Raising a lower bound with cutting planes, one fixed square at a time: the π electrons of the molecule C=C1C=N1 with its C1–C2 bond stretched to 1.80 Å

The molecule C₃H₃N (SMILES C=C1C=N1, with its heavy atoms numbered from the left), with its C1–C2 bond stretched from 1.30 to 1.80 Å. Bond lengths in Å: C2–C3 1.40; C3–N 1.28; C2–N 1.45. We keep 4 electrons in 4 localized RHF/6-31G orbitals, and freeze the other 24. Filled in the mean field: 1 = π(C2–C3–N), 2 = π(C1–C2). Empty: 3 = π*(C3–N), 4 = π*(C1–C2).

Let a_p and b_p remove an up and a down electron from orbital p, and E_pq = a_p†a_q + b_p†b_q. Then H = Σ h_pq E_pq + ½ Σ (pq|rs) (E_pq E_rs − δ_qr E_ps) is defined by these rounded integrals, with h_pq = h_qp and (pq|rs) = (qp|rs) = (rs|pq). Any others are set to zero. That can drop small repulsion integrals, apart from their mean field, which we add to h. With that and the rounding, this H is only a model of the active space. Energies are in millihartree.
h11 = −1459, h22 = −1128, h33 = −1073, h44 = −1084, h12 = −56, h13 = 34, h14 = 33, h23 = −9, h24 = 77, h34 = 28
(11|11) = 463, (11|22) = 222, (11|33) = 481, (11|44) = 332, (22|22) = 419, (22|33) = 204, (22|44) = 370, (33|33) = 536, (33|44) = 307, (44|44) = 456
(12|12) = 14, (13|13) = 142, (14|14) = 53, (23|23) = 5, (24|24) = 115, (34|34) = 28
(11|12) = −12, (11|13) = −25, (11|14) = 42, (11|23) = 12, (11|24) = −84, (11|34) = −14, (22|12) = 17, (22|13) = −6, (22|14) = −45, (22|23) = −6, (22|24) = 64, (22|34) = 3, (33|12) = −24, (33|13) = −8, (33|14) = 69, (33|23) = 13, (33|24) = −75, (33|34) = −11, (44|12) = 32, (44|13) = −13, (44|14) = −61, (44|23) = −4, (44|24) = −51, (44|34) = 5
(12|13) = 9, (12|14) = −26, (12|23) = −4, (12|24) = −16, (12|34) = 7, (13|14) = −13, (13|23) = −24, (13|24) = 6, (13|34) = 59, (14|23) = 8, (14|24) = 13, (14|34) = −13, (23|24) = −2, (23|34) = −12, (24|34) = −2

E₀ is the lowest energy of this finite-basis H for 4 electrons with total spin 0. ⟨H⟩ is linear in the moments γ_pq = ⟨E_pq⟩ and Γ(pq|rs) = ⟨E_pq E_rs⟩ − δ_qr γ_ps, the spin-free one- and two-electron reduced density matrices (RDMs). As H is real, we can take the state to be real, with γ_pq = γ_qp and Γ(pq|rs) = Γ(rs|pq) = Γ(qp|sr). Minimizing ⟨H⟩ over all values of the moments that meet a chosen set of necessary conditions is a semidefinite program, and gives a lower bound (the variational 2-RDM method, or bootstrap).

Our operators are the excitations E_pq, the triplet excitations M_pq = √6 b_p†a_q, the singlet pairs S_pq = b_q a_p + b_p a_q, the triplet pairs T_pq = √6 a_q a_p, the hole pairs S† and T†, and c_p = √2 a_p and c†. The square roots only clear fractions. Averaging a state over all directions of its spin leaves γ and Γ unchanged, so we always do so, for trial states too. Then γ and Γ determine the averages of our operators' products. Normal ordering gives
⟨S_pq†S_rs⟩ = Γ(pr|qs) + Γ(ps|qr)
For holes, add 2δ_pq w_rs + 2δ_rs w_pq − δ_ps w_rq − δ_rq w_ps to each Γ(pq|rs), where w = δ − γ.

The N-representability conditions that we impose are:
- Sum rules, two for the number of electrons and one for the total spin: Σ γ_pp = 4, Σ_r Γ(pq|rr) = 3γ_pq and Σ_r Γ(pr|rq) = 0.
- Box bounds: 0 ≤ γ_pp ≤ 2, 0 ≤ Γ(pp|qq) ≤ 4, and any other γ is within ±1 and Γ within ±2.
- ⟨A†A⟩ ≥ 0 for each single operator A above.
- The square O†O has ⟨O†O⟩ ≥ 0 for every real combination O of the operators in a chosen basis, so that their moment matrix ⟨A†B⟩ is positive semidefinite. It has a block for each type of operator, and the constant 1 counts as type E. Complete blocks give the P (S, T), Q (S†, T†) and G (E, M) conditions.

This H is small enough to diagonalize, so we do that first. To make a trial state, we take the main kets of the exact lowest state, and optimize and round their amplitudes. This trial state, which we don't normalize, gives an upper bound. In its kets, pq creates the singlet pair a_p†b_q† + a_q†b_p†, and pp creates a_p†b_p†.
ψ = 100|11 22⟩ − 27|11 44⟩ − 19|22 33⟩ − 11|11 24⟩ − 7|12 33⟩ + 5|33 44⟩ + 3|14 22⟩ − 3|14 33⟩ − 3|22 44⟩ + 2|12 34⟩ + 2|22 34⟩ + 2|24 33⟩ + |11 34⟩
Its energy is U ≈ −3495.928, and its correlation energy, counted from its first ket, is 64. The orbitals hold 1.92, 1.83, 0.09 and 0.16 electrons. By the gap we mean U minus the lower bound, and by a gain or loss a rise or fall of the lower bound. We also solve with complete blocks beforehand, and use that bound and E₀ to judge our progress and decide when to stop.

We start with these operators in the basis:
Complete blocks: M, T
The bound is then −3896.

Instead of enlarging the basis, we now add cutting planes: single conditions ⟨O†O⟩ ≥ 0, in which O has up to 4 terms with fixed coefficients. The most violated cut on a few operators is the lowest eigenvector of their moment matrix at the minimizer. We also try 1 − θ times that matrix plus θ times the trial state's, which favours an O that nearly annihilates ψ. The eigenvectors are scaled and rounded to integers.

If the square averages to −v at the minimizer and to s in ψ, then moving the minimizer a fraction v/(v + s) of the way to ψ satisfies the cut. So its gain has the ceiling gap × v/(v + s). At each step we search all the operators, in the basis or not, for small sets that give a violated cut, and shortlist up to ten by cheap estimates that use ψ. We make their cuts for θ = 0, 0.5, 0.8 and 0.95, and discard any that the minimizer satisfies. We try the rest by solving again, and keep the best. Those that we show or work through are picked afterwards: the winner, and a random sample that favours cuts from the same set. Choices are made before rounding, and ties or very near ties are broken arbitrarily. Gains, losses and computed bounds follow from the rounded gaps, so a very small gain or loss shows as zero. Moments, matrix entries, weights and other diagnostics are each rounded from unrounded values, so they can disagree in the last digits, or show as zero when small. Numbers are computed in floating point unless they are called proved. Proved bounds are rounded outwards, and the windows between them come from the printed numbers, as do percentages. By the minimizer we mean the optimal moments, taken near their analytic centre if they aren't unique.

Steps 1 to 8, showing only what we keep:
step | gap | θ | O | ⟨O†O⟩ | in ψ | ceiling | gain
1 | 400 | 0.5 | 3 S22† + 2 S24† + S44† | −21 | 0.6 | 389 | 238
2 | 162.0 | 0.5 | 3 S33 + 2 S14 + S11 | −14 | 1.2 | 149 | 68.8
3 | 93.2 | 0.5 | 3 S11† − 3 S24† + S33† + S44† | −11 | 2.1 | 78 | 25.7
4 | 67.5 | 0.8 | 10 S13† + S34† | −7.8 | 1.2 | 59 | 9.6
5 | 57.9 | 0 | 3 E14 + 3 E33 − 2 E12 − 2 E44 | −4.1 | 2.4 | 37 | 4.7
6 | 53.2 | 0.8 | 8 S24 + S22 | −5.2 | 0.35 | 50 | 3.3
7 | 49.9 | 0 | 3 S33 + 3 S44 + S11 + S22 | −6.3 | 1.0 | 43 | 3.9
8 | 46.0 | 0.8 | 15 S33 + 4 S14 + 3 S11 − 2 S12 | −24 | 0.5 | 45 | 2.8

The dual solution is a certificate: it writes ⟨H⟩ as the bound plus nonnegative terms, such as weighted squares. A term's slack is its value in ψ, so the slacks add up to the gap and show where the bound, or ψ, falls short. In a tight certificate, an operator's square can therefore have a large weight only if the operator nearly annihilates ψ. A certificate's split into squares isn't unique, so squares that we quote in different places can come from different splits.

Step 9. The gap is 43.2. We try 19 cuts, and show 5.
Slack in each block or other part of the certificate, leaving out any that rounds to zero: cuts 21.3, M 21.4, T 0.5.
Terms with most slack, taking at most one from each block: the square of M44 + 0.85 M22 + 0.85 M14 + 0.76 M13 + … with weight 23 has 10; the square of S11† − S24† + 0.33 S33† + 0.33 S44† with weight 27 has 6.
The minimizer has Γ(14|33) = −0.17 (−0.01 in ψ; coefficient 138 in ⟨H⟩, counting every term with this moment). For A = S13 and B = S34,
⟨A†A⟩ = Γ(11|33) + Γ(13|31) = 0.05
⟨A†B⟩ = Γ(13|34) + Γ(14|33) = −0.166, ⟨B†B⟩ = Γ(33|44) + Γ(34|43) = 0.14
In ψ, these entries are 0.011; −0.005, 0.011.
θ | O | ⟨O†O⟩ | in ψ | ceiling | gain
0 | 3A + 2B | −1.0 | 0.08 | 40 | 2.0
0.8 | A + B | −0.14 | 0.012 | 40 | 1.3
0 | 2 E14 + E11 − E22 + E33 | −0.61 | 0.35 | 27.5 | 1.2
0.5 | 6 S24 − 4 S34 − 3 S44 − S12 | −5.4 | 1.0 | 36 | 1.0
0.95 | 7 S24† + 3 S22† | −2.4 | 0.30 | 38 | 0.9
We keep the square of 3 S13 + 2 S34. Since S34 takes an electron from the nearly empty π*(C3–N), it nearly annihilates ψ, and its square averages to only 0.011 there.

Step 10. The gap is 41.2. We try 18 cuts, and show 7.
The minimizer has Γ(11|13) = 0.13 (0.00 in ψ; coefficient −50 in ⟨H⟩) and Γ(11|11) = 1.72 (1.90 in ψ). For A = S11†, B = S13†, C = S14† and D = S33†,
⟨A†A⟩ = 4 − 4γ11 + 2Γ(11|11) = 0.255
⟨A†B⟩ = −2γ13 + 2Γ(11|13) = 0.14, ⟨B†B⟩ = 2 − γ11 − γ33 + Γ(11|33) + Γ(13|31) = 0
⟨A†C⟩ = −2γ14 + 2Γ(11|14) = −0.08, ⟨B†C⟩ = −γ34 + Γ(11|34) + Γ(13|41) = 0.097, ⟨C†C⟩ = 2 − γ11 − γ44 + Γ(11|44) + Γ(14|41) = 0.14
⟨A†D⟩ = 2Γ(13|13) = −0.89, ⟨B†D⟩ = −2γ13 + 2Γ(13|33) = −0.18, ⟨C†D⟩ = 2Γ(13|43) = −0.13, ⟨D†D⟩ = 4 − 4γ33 + 2Γ(33|33) = 3.27
In ψ, these entries are 0.143; 0.00, 0.005; 0.013, 0.01, 0.08; −0.72, −0.01, −0.075, 3.81.
θ | O | ⟨O†O⟩ | in ψ | ceiling | gain
0 | 4A − 4B + 3C + D | −6.6 | 0.84 | 37 | 3.3
0.5 | 4A − 4B + 2C + D | −5.6 | 0.57 | 37 | 3.2
0.8 | 6B − 5A − 2C − D | −9.4 | 0.53 | 39 | 3.0
0.95 | 9B − 5A − 2C − D | −14 | 0.7 | 39 | 3.0
0.95 | 8 S13† − 5 S11† − S33† | −7.5 | 0.67 | 38 | 1.8
0.95 | 5 S13† − S14† | −0.83 | 0.092 | 37 | 1.6
0.5 | 2 S13† + S24† | −0.26 | 0.058 | 34 | 1.3
We keep the square of 4 S11† − 4 S13† + 3 S14† + S33†. To see why S11† and S33† go together, note that S11†|22 33⟩ = S33†|11 22⟩. These kets have amplitudes −19 and 100 in ψ, so they cancel in S11† + 0.19 S33†. Its square averages to 0.0062 in ψ, against 0.14 for S11† alone.

Step 11. The gap is 37.9. We try 19 cuts, and show 7.
The minimizer has Γ(22|22) = 1.57 (1.80 in ψ) and Γ(11|11) = 1.74 (1.90 in ψ). For A = S11†, B = S22†, C = S33† and D = S44†,
⟨A†A⟩ = 4 − 4γ11 + 2Γ(11|11) = 0.263
⟨A†B⟩ = 2Γ(12|12) = −0.097, ⟨B†B⟩ = 4 − 4γ22 + 2Γ(22|22) = 0.315
⟨A†C⟩ = 2Γ(13|13) = −0.845, ⟨B†C⟩ = 2Γ(23|23) = −0.24, ⟨C†C⟩ = 4 − 4γ33 + 2Γ(33|33) = 3.34
⟨A†D⟩ = 2Γ(14|14) = −0.356, ⟨B†D⟩ = 2Γ(24|24) = −0.915, ⟨C†D⟩ = 2Γ(34|34) = 0.11, ⟨D†D⟩ = 4 − 4γ44 + 2Γ(44|44) = 3.32
In ψ, these entries are 0.143; 0.029, 0.268; −0.72, −0.01, 3.81; −0.104, −0.97, 0.02, 3.63.
θ | O | ⟨O†O⟩ | in ψ | ceiling | gain
0 | 3A + 3B + C + D | −3.8 | 0.88 | 31 | 1.0
0.5 | 7A + 7B + 2C + 2D | −20 | 2.4 | 34 | 1.0
0.8 | 10A + 9B + 3D + 2C | −34 | 1.6 | 36 | 1.1
0.95 | 17A + 13B + 4D + 3C | −76 | 3.0 | 36 | 1.0
0.95 | 16 S24 − 7 S44 − 5 S34 − S12 | −15 | 1.3 | 35 | 0.4
0.5 | 2 S13† + S24† | −0.17 | 0.058 | 28.3 | 0.4
0.5 | 2 S24† + S22† | −0.15 | 0.031 | 31 | 0.6
We keep the square of 10 S11† + 9 S22† + 3 S44† + 2 S33†. Note that S22†|11 44⟩ = S44†|11 22⟩. These kets have amplitudes −27 and 100 in ψ, so they cancel in S22† + 0.27 S44†. Its square averages to 0.0094 in ψ, against 0.27 for S22† alone.

Step 12. The gap is 36.8. We try 15 cuts, and show 7.
The minimizer has Γ(12|43) = −0.20 (−0.03 in ψ; coefficient 14 in ⟨H⟩) and Γ(14|44) = 0.06 (0.00 in ψ; coefficient −122 in ⟨H⟩). For A = S14, B = S23, C = S44 and D = S22,
⟨A†A⟩ = Γ(11|44) + Γ(14|41) = 0.20
⟨A†B⟩ = Γ(12|43) + Γ(13|42) = −0.18, ⟨B†B⟩ = Γ(22|33) + Γ(23|32) = 0.19
⟨A†C⟩ = 2Γ(14|44) = 0.117, ⟨B†C⟩ = 2Γ(24|34) = 0.013, ⟨C†C⟩ = 2Γ(44|44) = 0.341
⟨A†D⟩ = 2Γ(12|42) = 0.106, ⟨B†D⟩ = 2Γ(22|23) = 0.306, ⟨C†D⟩ = 2Γ(24|24) = −0.92, ⟨D†D⟩ = 2Γ(22|22) = 3.10
In ψ, these entries are 0.154; −0.017, 0.073; −0.0083, 0, 0.265; 0.048, −0.003, −0.969, 3.605.
θ | O | ⟨O†O⟩ | in ψ | ceiling | gain
0 | 3A + 3B − 3C − D | −3.9 | 1.8 | 25.2 | 1.1
0.5 | 3C − 2A − 2B + D | −2.4 | 0.87 | 27.0 | 1.0
0.8 | 7C − 3B − 2A + 2D | −4.6 | 1.2 | 29.2 | 0.3
0 | E11 − E22 + E33 − E44 | −0.21 | 0.062 | 28.4 | 0.5
0.8 | 3 S13† + S24† | −0.36 | 0.074 | 31 | 0.8
0.8 | 4 S22† − 2 S14† − S23† + S44† | −0.84 | 0.18 | 30 | 0.2
0.8 | 2 S24† + S22† | −0.21 | 0.031 | 32 | 1.0
We keep the square of 3 S14 + 3 S23 − 3 S44 − S22. Note that S44|11 44⟩ = S22|11 22⟩. These kets have amplitudes −27 and 100 in ψ, so they cancel in S44 + 0.27 S22. Its square averages to 0.0040 in ψ, against 0.26 for S44 alone.

Step 13. The gap is 35.7. We try 20 cuts, and show 8.
The minimizer has γ44 = 0.28 (0.16 in ψ) and γ12 = 0.08 (0.03 in ψ; coefficient −112 in ⟨H⟩). For A = S24†, B = S14† and C = S44†,
⟨A†A⟩ = 2 − γ22 − γ44 + Γ(22|44) + Γ(24|42) = 0.131
⟨A†B⟩ = −γ12 + Γ(12|44) + Γ(14|42) = −0.181, ⟨B†B⟩ = 2 − γ11 − γ44 + Γ(11|44) + Γ(14|41) = 0.155
⟨A†C⟩ = −2γ24 + 2Γ(24|44) = 0.293, ⟨B†C⟩ = −2γ14 + 2Γ(14|44) = 0.154, ⟨C†C⟩ = 4 − 4γ44 + 2Γ(44|44) = 3.28
In ψ, these entries are 0.054274; −0.036587, 0.07942; 0.38738, −0.0992, 3.627.
θ | O | ⟨O†O⟩ | in ψ | ceiling | gain
0 | 6A + 5B − C | −4.0 | 1.7 | 25.1 | 0.7
0.5 | 8A + 6B − C | −6.7 | 1.4 | 30 | 1.0
0.8 | 9A + 5B − C | −5.3 | 0.74 | 31 | 0.7
0.95 | 10A + 4B − C | −2.7 | 0.44 | 31 | 0.2
0 | 2 S24 − 2 S34 − 2 S44 − S12 | −1.4 | 1.7 | 16.1 | 0.8
0 | 2 S14† + 2 S24† − S12† | −0.53 | 0.23 | 24.9 | 0.6
0.8 | 8 S24† + 5 S14† − 3 S12† − S44† | −10 | 0.9 | 33 | 2.7
0 | 3 S24† + 2 S22† | −0.78 | 0.20 | 28.4 | 0.8
We keep the square of 8 S24† + 5 S14† − 3 S12† − S44†. Note that S24†|11 24⟩ = −S44†|11 22⟩. These kets have amplitudes −11 and 100 in ψ, so they cancel in S24† − 0.11 S44†. Its square averages to 0.013 in ψ, against 0.054 for S24† alone.

Step 14. The gap is 33.0. We try 13 cuts, and show 5.
The minimizer has Γ(22|22) = 1.53 (1.80 in ψ) and Γ(22|24) = −0.27 (−0.20 in ψ; coefficient 128 in ⟨H⟩). For A = S24† and B = S22†,
⟨A†A⟩ = 2 − γ22 − γ44 + Γ(22|44) + Γ(24|42) = 0.14
⟨A†B⟩ = −2γ24 + 2Γ(22|24) = −0.30, ⟨B†B⟩ = 4 − 4γ22 + 2Γ(22|22) = 0.27
In ψ, these entries are 0.0543; −0.11375, 0.2684.
θ | O | ⟨O†O⟩ | in ψ | ceiling | gain
0 | 3A + 2B | −1.3 | 0.20 | 28.6 | 2.1
0.8 | 2A + B | −0.37 | 0.031 | 30 | 2.0
0.8 | 9 S11† + 3 S14† + 2 S33† + S23† | −7.3 | 1.6 | 27.1 | 0.8
0.5 | 4 S11† + 2 S14† + S33† | −1.6 | 0.56 | 24.4 | 0.9
0 | 2 S13† + S24† | −0.29 | 0.058 | 27.5 | 0.8
We keep the square of 3 S24† + 2 S22†.

Step 15. The gap is 30.9. We try 16 cuts, and show 5.
The minimizer has Γ(11|11) = 1.72 (1.90 in ψ) and Γ(11|14) = −0.08 (0.05 in ψ; coefficient 84 in ⟨H⟩). For A = S11†, B = S14† and C = S33†,
⟨A†A⟩ = 4 − 4γ11 + 2Γ(11|11) = 0.210
⟨A†B⟩ = −2γ14 + 2Γ(11|14) = −0.114, ⟨B†B⟩ = 2 − γ11 − γ44 + Γ(11|44) + Γ(14|41) = 0.173
⟨A†C⟩ = 2Γ(13|13) = −0.846, ⟨B†C⟩ = 2Γ(13|43) = −0.14, ⟨C†C⟩ = 4 − 4γ33 + 2Γ(33|33) = 3.26
In ψ, these entries are 0.1425; 0.0132, 0.08; −0.721, −0.075, 3.814.
θ | O | ⟨O†O⟩ | in ψ | ceiling | gain
0 | 4A + 2B + C | −1.8 | 0.56 | 23.6 | 0.7
0.8 | 5A + 2B + C | −2.1 | 0.45 | 25.4 | 0.4
0.95 | 10A + 2C + B | −2.5 | 0.71 | 24.1 | 0.0
0.5 | 3 E11 + 3 E14 − 3 E22 − 2 E44 | −2.5 | 1.8 | 18.0 | 0.7
0.95 | 17 S24 − 5 S33 + 2 S22 − S11 | −24 | 1.3 | 29.3 | 1.2
We keep the square of 17 S24 − 5 S33 + 2 S22 − S11. Note that S24|11 24⟩ = S22|11 22⟩. These kets have amplitudes −11 and 100 in ψ, so they cancel in S24 + 0.11 S22. Its square averages to 0.0047 in ψ, against 0.048 for S24 alone.

Step 16. The gap is 29.66. We try 16 cuts, and show 6.
Slack by part: cuts 16.5, M 12.7, T 0.5.
Terms with most slack: the square of M13 + 0.75 M44 + 0.68 M22 − 0.61 M24 + … with weight 21 has 6; the square of E14 + E33 − 0.67 E12 − 0.67 E44 with weight 13 has 3.6.
The minimizer has γ33 = 0.30 (0.09 in ψ) and Γ(13|31) = −0.08 (−0.01 in ψ; coefficient 142 in ⟨H⟩). For A = S13† and B = S24†,
⟨A†A⟩ = 2 − γ11 − γ33 + Γ(11|33) + Γ(13|31) = 0.0015
⟨A†B⟩ = Γ(12|34) + Γ(14|32) = −0.107, ⟨B†B⟩ = 2 − γ22 − γ44 + Γ(22|44) + Γ(24|42) = 0.16
In ψ, these entries are 0.0045; −0.0035, 0.054.
θ | O | ⟨O†O⟩ | in ψ | ceiling | gain
0 | 2A + B | −0.26 | 0.058 | 24.3 | 0.35
0.8 | 3A + B | −0.47 | 0.074 | 25.6 | 0.53
0.95 | 5A + B | −0.87 | 0.13 | 25.8 | 0.63
0.8 | 6 S34 − 3 S23 − 2 S14 + S44 | −1.4 | 1.4 | 14.8 | 0.09
0 | 3 S11† + 2 S14† + S23† + S33† | −1.6 | 1.1 | 17.6 | 0.86
0.95 | 10 S11† + 2 S33† + S14† | −0.28 | 0.71 | 8.4 | 0.00
We keep the square of 3 S11† + 2 S14† + S23† + S33†. Since S11† puts an electron into the nearly full π(C2–C3–N), it nearly annihilates ψ, and its square averages to only 0.14 there.

Step 17. The gap is 28.80. We try 18 cuts, and show 7.
The minimizer has γ33 = 0.28 (0.09 in ψ) and Γ(13|41) = 0.12 (0.01 in ψ; coefficient −26 in ⟨H⟩). For A = S13†, B = S14† and C = S34†,
⟨A†A⟩ = 2 − γ11 − γ33 + Γ(11|33) + Γ(13|31) = 0.00334
⟨A†B⟩ = −γ34 + Γ(11|34) + Γ(13|41) = 0.0477, ⟨B†B⟩ = 2 − γ11 − γ44 + Γ(11|44) + Γ(14|41) = 0.1452
⟨A†C⟩ = −γ14 + Γ(13|34) + Γ(14|33) = −0.098, ⟨B†C⟩ = −γ13 + Γ(13|44) + Γ(14|43) = 0.148, ⟨C†C⟩ = 2 − γ33 − γ44 + Γ(33|44) + Γ(34|43) = 1.63
In ψ, these entries are 0.0045; 0.010, 0.08; −0.05, 0.005, 1.76.
θ | O | ⟨O†O⟩ | in ψ | ceiling | gain
0 | 9A − 3B + C | −2.0 | 1.4 | 16.9 | 0.56
0.5 | 13A − 4B + C | −4.2 | 1.4 | 21.6 | 0.84
0.8 | 20A − 4B + C | −7.4 | 1.2 | 24.8 | 1.01
0.95 | 25A − 4B + C | −10 | 1.3 | 25.5 | 0.76
0.5 | 5 S24 + 4 S44 + 2 S22 − S14 | −3.8 | 0.81 | 23.7 | 0.39
0.95 | 24 S13† − 4 S14† + S12† + S34† | −11 | 1.2 | 26.0 | 0.99
0.5 | 2 S13† + S24† | −0.18 | 0.058 | 21.8 | 0.20
We keep the square of 20 S13† − 4 S14† + S34†.

Step 18. The gap is 27.79. We try 16 cuts, and show 8.
The minimizer has Γ(22|22) = 1.45 (1.80 in ψ) and Γ(22|24) = −0.28 (−0.20 in ψ; coefficient 128 in ⟨H⟩). For A = S24, B = S44, C = S14 and D = S22,
⟨A†A⟩ = Γ(22|44) + Γ(24|42) = 0.0966
⟨A†B⟩ = 2Γ(24|44) = 0.0757, ⟨B†B⟩ = 2Γ(44|44) = 0.3756
⟨A†C⟩ = Γ(12|44) + Γ(14|42) = −0.0045, ⟨B†C⟩ = 2Γ(14|44) = 0.121, ⟨C†C⟩ = Γ(11|44) + Γ(14|41) = 0.205
⟨A†D⟩ = 2Γ(22|24) = −0.5673, ⟨B†D⟩ = 2Γ(24|24) = −0.966, ⟨C†D⟩ = 2Γ(12|42) = 0.035, ⟨D†D⟩ = 2Γ(22|22) = 2.892
In ψ, these entries are 0.048; 0.1065, 0.2646; −0.007, −0.008, 0.154; −0.395, −0.969, 0.048, 3.605.
θ | O | ⟨O†O⟩ | in ψ | ceiling | gain
0 | 2A + 2B − C + D | −1.1 | 0.37 | 20.8 | 0.48
0.5 | 5A + 4B + 2D − C | −4.6 | 0.81 | 23.6 | 0.49
0.8 | 6A + 5B + 2D − C | −5.0 | 0.42 | 25.6 | 0.40
0.95 | 6A + 5B + 2D | −4.0 | 0.29 | 25.9 | 0.31
0 | 3 S23 − 3 S34 + 2 S14 | −0.80 | 1.1 | 11.7 | 0.15
0.8 | 9 S24 + 7 S44 + 3 S22 | −9.4 | 0.68 | 25.9 | 0.35
0.8 | 9 S11† − 4 S12† − 2 S22† + 2 S33† | −4.2 | 1.1 | 22.0 | 0.19
0 | 2 S13† + S24† | −0.12 | 0.058 | 18.7 | 0.07
We keep the square of 5 S24 + 4 S44 + 2 S22 − S14.

Step 19. The gap is 27.30. We try 14 cuts, and show 7.
The minimizer has γ33 = 0.24 (0.09 in ψ) and Γ(13|31) = −0.07 (−0.01 in ψ; coefficient 142 in ⟨H⟩). For A = S13† and B = S24†,
⟨A†A⟩ = 2 − γ11 − γ33 + Γ(11|33) + Γ(13|31) = 0.00613
⟨A†B⟩ = Γ(12|34) + Γ(14|32) = −0.055, ⟨B†B⟩ = 2 − γ22 − γ44 + Γ(22|44) + Γ(24|42) = 0.155
In ψ, these entries are 0.0045; −0.0035, 0.054.
θ | O | ⟨O†O⟩ | in ψ | ceiling | gain
0 | 3A + B | −0.12 | 0.074 | 16.9 | 0.04
0.8 | 4A + B | −0.19 | 0.10 | 17.9 | 0.06
0.95 | 6A + B | −0.28 | 0.17 | 17.0 | 0.06
0.5 | 2 E14 + E11 − E22 − E44 | −0.12 | 0.23 | 9.4 | 0.07
0 | 3 S34 − 2 S14 − 2 S23 + S44 | −1.0 | 1.0 | 13.7 | 0.45
0 | 3 S11† − 2 S12† − S22† + S33† | −1.0 | 0.64 | 16.6 | 0.42
0 | 8 S11† + 5 S14† + 2 S33† | −1.4 | 2.9 | 8.9 | 0.06
We keep the square of 3 S34 − 2 S14 − 2 S23 + S44.

Step 20, showing only what we keep:
step | gap | θ | O | ⟨O†O⟩ | in ψ | ceiling | gain
20 | 26.85 | 0 | 4 S11† − 4 S24† − 3 S22† + S33† | −3.0 | 0.53 | 22.8 | 0.79

With 20 cuts, the bound is −3521.99 and the gap is 26.06. We stop here to keep the program small. These are the cuts' weights in the final certificate, and what each is now worth:
step | gain when added | weight now | loss if removed now
1 | 238 | 4.4 | 6.4
2 | 68.8 | 0 | 0.00
3 | 25.7 | 0.23 | 0.06
4 | 9.6 | 0.38 | 0.17
5 | 4.7 | 2.0 | 5.1
6 | 3.3 | 0 | 0.00
7 | 3.9 | 0.88 | 5.0
8 | 2.8 | 0.29 | 5.5
9 | 2.0 | 6.3 | 4.8
10 | 3.3 | 0.18 | 0.05
11 | 1.1 | 0.13 | 4.4
12 | 1.1 | 0.22 | 0.35
13 | 2.7 | 0.83 | 7.3
14 | 2.1 | 2.5 | 1.26
15 | 1.2 | 0.058 | 0.79
16 | 0.86 | 2.4 | 2.19
17 | 1.01 | 0.33 | 1.29
18 | 0.49 | 0.23 | 0.64
19 | 0.45 | 0.68 | 0.41
20 | 0.79 | 0.45 | 0.79
Putting the cuts' terms into the basis instead (24 more operators), so that the solver can choose the coefficients, leaves a gap of 7.91.

Completing every block, which gives all of P, Q and G, would leave a gap of 4.61. Adding the T1 and T2 conditions as well, ⟨O†O + OO†⟩ ≥ 0 for every cubic O, would leave 1.056.

The sum-of-squares certificate for the conditions that we chose, rounded to rational numbers and verified in exact arithmetic, proves E₀ ≥ −3521.99.

With the trial state, we have proved −3521.99 ≤ E₀ ≤ −3495.92, a window of 26.07, or 41% of ψ's correlation energy. Our earlier diagonalization gave E₀ ≈ −3496.98, so the lower bound is off by 25.01 and the upper by 1.06.